Two coupled potential curves

(a) A particle on the line with two internal states has H = −d²/dx² + [[V₁, C], [C, V₂]] (ħ²/2m = 1), with V₁ = 4x² + x, V₂ = x² − 6x + 1 and C = x. Enclose its lowest energy E₀.
(b) As in (a), with V₁ = 4x² + 2x.
(c) As in (a), with V₁ = 4x² + 4x.

Bounds are rounded outwards (lower ones down, upper ones up). Gaps and percentages come from the rounded numbers as printed.

(a) Each channel obeys −d²/dx² ≥ W′ − W² with a W of its own. So with Uᵢ = Vᵢ + Wᵢ′ − Wᵢ², H ≥ E if U₁ > E and (U₁ − E)(U₂ − E) ≥ C² everywhere.

Take W₁ = W₂ = 4x/5 − 23/10, and E = −149/20. Then
  U₁ − E = 84x²/25 + 117x/25 + 74/25 = (84/25)(x + 39/56)² + 149/112
  U₂ − E = 9x²/25 − 58x/25 + 99/25
  (U₁ − E)(U₂ − E) − C² = 756x⁴/625 − 3819x³/625 + 1571x²/625 + 7291x/625 + 7326/625 = (756/625)(x² − 1273x/504 − 7/3)² + (4374/13375)(x − 107/27)² + 102973x²/898800
so E₀ ≥ −149/20 = −7.45.

Upper bound. Put exp(−a(x − bᵢ)²/2) in channel i, with overlap exp(−a(b₁ − b₂)²/4). For a = 1, b₁ = 3 and b₂ = 3, the channels' energies are 1/2 + 2 + 39 = 83/2 and 1/2 + 1/2 − 8 = −7, and their coupling is 3. So E₀ ≤ 69/4 − √((97/4)² + 9) = 69/4 − √9553/4 < −7.1848.

So −7.4500 ≤ E₀ ≤ −7.1848, a gap of 27% of the height above the lower adiabatic curve's minimum (1.00). Numerically (uncertified) E₀ ≈ −7.18825. On the same scale the lower bound misses it by 26%, and the upper by 0.35%.

(b) Take W₁ = W₂ = 3x/4 − 9/4, and E = −15/2. Then
  U₁ − E = 55x²/16 + 43x/8 + 51/16 = (55/16)(x + 43/55)² + 239/220
  U₂ − E = 7x²/16 − 21x/8 + 67/16
  (U₁ − E)(U₂ − E) − C² = 385x⁴/256 − 427x³/64 + 87x²/128 + 905x/64 + 3417/256 = (x − 3)²[(385/256)(x + 43/55)² + 267/880] + (1/32)(x + 5)² + 25/16
so E₀ ≥ −15/2 = −7.5.

For a = 1, b₁ = 3 and b₂ = 3, the channels' energies are 1/2 + 2 + 42 = 89/2 and 1/2 + 1/2 − 8 = −7, and their coupling is 3. So E₀ ≤ 75/4 − √((103/4)² + 9) = 75/4 − √10753/4 < −7.174.

So −7.500 ≤ E₀ ≤ −7.174, a gap of 33% of the height above the lower adiabatic curve's minimum (1.00). Numerically (uncertified) E₀ ≈ −7.1770. On the same scale the lower bound misses it by 32%, and the upper by 0.30%.

(c) Take W₁ = W₂ = 2x/3 − 2, and E = −38/5. Then
  U₁ − E = 32x²/9 + 20x/3 + 64/15 = (32/9)(x + 15/16)² + 137/120
  U₂ − E = 5x²/9 − 10x/3 + 79/15
  (U₁ − E)(U₂ − E) − C² = 160x⁴/81 − 220x³/27 − 287x²/135 + 188x/9 + 5056/225 = (160/81)(x² − 33x/16 − 3)² + (200/297)(x − 66/25)² + 2573x²/3960
so E₀ ≥ −38/5 = −7.6.

For a = 1, b₁ = 3 and b₂ = 3, the channels' energies are 1/2 + 2 + 48 = 101/2 and 1/2 + 1/2 − 8 = −7, and their coupling is 3. So E₀ ≤ 87/4 − √((115/4)² + 9) = 87/4 − √13369/4 < −7.156.

So −7.600 ≤ E₀ ≤ −7.156, a gap of 44% of the height above the lower adiabatic curve's minimum (1.00). Numerically (uncertified) E₀ ≈ −7.1582. On the same scale the lower bound misses it by 44%, and the upper by 0.22%.